Do 3pσ and 3dσ cross in OH⁸⁺?

An electron in ℝ³ has H = −½Δ − 8/r_A − 1/r_B in atomic units, with A and B fixed R apart. In ξ = (r_A+r_B)/R and η = (r_B−r_A)/R, the level 3pσ has axial angular momentum m = 0, one node in ξ and one node in η, and 3dσ has m = 0, no node in ξ and 2 nodes in η (the names are those of the united atom). Are their energies E(R) ever equal?

Bounds are rounded outwards (lower ones down, upper ones up). The column "apart by at least" and the percentage come from the printed bounds.

3pσ starts from charge 9's 3p as −9/2 − (16/5)R². 2sσ and 3pσ never cross, so at large R they end at −8 (n = 2 on A) and −32/9 (n = 3 on A), 3pσ with parabolic numbers n₁ = 1, n₂ = 1. There it is about −32/9 − 1/R.
3dσ starts from charge 9's 3d as −9/2 − (16/35)R². 1sσ, 2pσ and 3dσ never cross, so at large R they end at −32 (n = 1 on A), −8 (n = 2 on A) and −32/9 (n = 3 on A), 3dσ with parabolic numbers n₁ = 0, n₂ = 2. There it is about −32/9 − 1/R − 9/(8R²).
These series put 3pσ lower at small R and 3dσ lower at large R.

With E = −2p²/R², 2r_Ar_B(H−E) is the sum of X = −∂(ξ²−1)∂ + p²(ξ²−1) − 9Rξ on ξ > 1 and Y = −∂(1−η²)∂ + p²(1−η²) − 7Rη on |η| < 1. 3pσ pairs X's second eigenvalue α with Y's second β, and 3dσ the lowest with the third. As α + β grows with p and vanishes at the level, a level is above a trial energy exactly when its α + β > 0 there. On Laguerre and Legendre series, X and Y are diagonal plus a sum of squares. Dropping the squares beyond a cut gives exact floors under α and β, and zeroing the coefficients beyond it gives ceilings.
At R = 0.4 and p = 0.607, 3pσ has α ≤ −2.674 and β ≤ 2.652, so α + β ≤ −0.022; 3dσ has α ≥ −6.34 and β ≥ 6.36, so α + β ≥ 0.02. So 3pσ < −2(0.607/0.4)² < 3dσ.
At R = 0.5 and p = 0.76, 3pσ has α ≥ −2.87 and β ≥ 2.90, so α + β ≥ 0.03; 3dσ has α ≤ −6.60 and β ≤ 6.58, so α + β ≤ −0.02. So 3dσ < −2(0.76/0.5)² < 3pσ.
Hence they cross between 0.4 and 0.5. At 0.5, cuts at N Laguerre and L Legendre terms give:
N | L | 3dσ | 3pσ | apart by at least | time
3 | 4 | [−4.89, −4.62] | [−4.63, −4.58] | overlap | 9 ms
3 | 6 | [−4.6433, −4.6429] | [−4.5878, −4.5876] | 0.0551 | 9 ms

Bisecting [0.4, 0.5], with cuts that enclose each level to 1/30 of their difference before rounding:
R | 3pσ | 3dσ | lower | N, L (each the larger of the two levels')
0.45 | [−4.6107, −4.6105] | [−4.6127, −4.6125] | 3dσ | 4, 7
0.42 | [−4.623, −4.621] | [−4.597, −4.596] | 3pσ | 3, 6
0.44 | [−4.6146, −4.6143] | [−4.6072, −4.6070] | 3pσ | 3, 6
0.445 | [−4.6126, −4.6125] | [−4.6099, −4.6097] | 3pσ | 4, 7
0.448 | [−4.611398, −4.611396] | [−4.611475, −4.611472] | 3dσ | 5, 7
0.446 | [−4.6123, −4.6121] | [−4.6104, −4.6103] | 3pσ | 4, 7
0.447 | [−4.61181, −4.61178] | [−4.61093, −4.61089] | 3pσ | 4, 7
A crossing lies in [0.447, 0.448], a range of 0.22%. The product RE falls as R grows, by the virial theorem, so the energy there is between 0.448×(−4.6114)/0.447 ≥ −4.622 and 0.447×(−4.6117)/0.448 ≤ −4.601, using long cuts for 3pσ's floor at 0.448 and its ceiling at 0.447.

There, uncertified, 3pσ has kinetic energy 4.43, ⟨ξ⟩ = 2.67 and ⟨η⟩ = −0.18 in its eigenfunctions of X and Y, and 3dσ has 4.86, 3.54 and −0.16, so the slopes differ by 0.43/0.447 ≈ 0.96. Both have m = 0, yet the non-crossing rule fails, because α is a further conserved quantity: about −2.77 for 3pσ and −6.46 for 3dσ.

Since RE falls, on a stretch [x, y] the difference 3pσ − 3dσ is at least (y × 3pσ's floor at y − x × 3dσ's ceiling at x)/y:
on [1.05, 1.2], (1.05×5.01 − 1.2×4.22)/1.2 ≥ 0.163;
on [0.94, 1.05], (0.94×4.97 − 1.05×4.29)/1.05 ≥ 0.159;
on [0.853, 0.94], (0.853×4.91 − 0.94×4.34)/0.94 ≥ 0.115;
on [0.787, 0.853], (0.787×4.86 − 0.853×4.39)/0.853 ≥ 0.0939;
on [0.736, 0.787], (0.736×4.82 − 0.787×4.42)/0.787 ≥ 0.0876;
on [0.696, 0.736], (0.696×4.79 − 0.736×4.45)/0.736 ≥ 0.0796;
on [0.663, 0.696], (0.663×4.76 − 0.696×4.48)/0.696 ≥ 0.0543;
on [0.5, 0.5021], (0.5×4.642 − 0.5021×4.587)/0.5021 ≥ 0.0355.
With 13 more such stretches, not shown, that excludes a crossing from 0.5 to 1.2.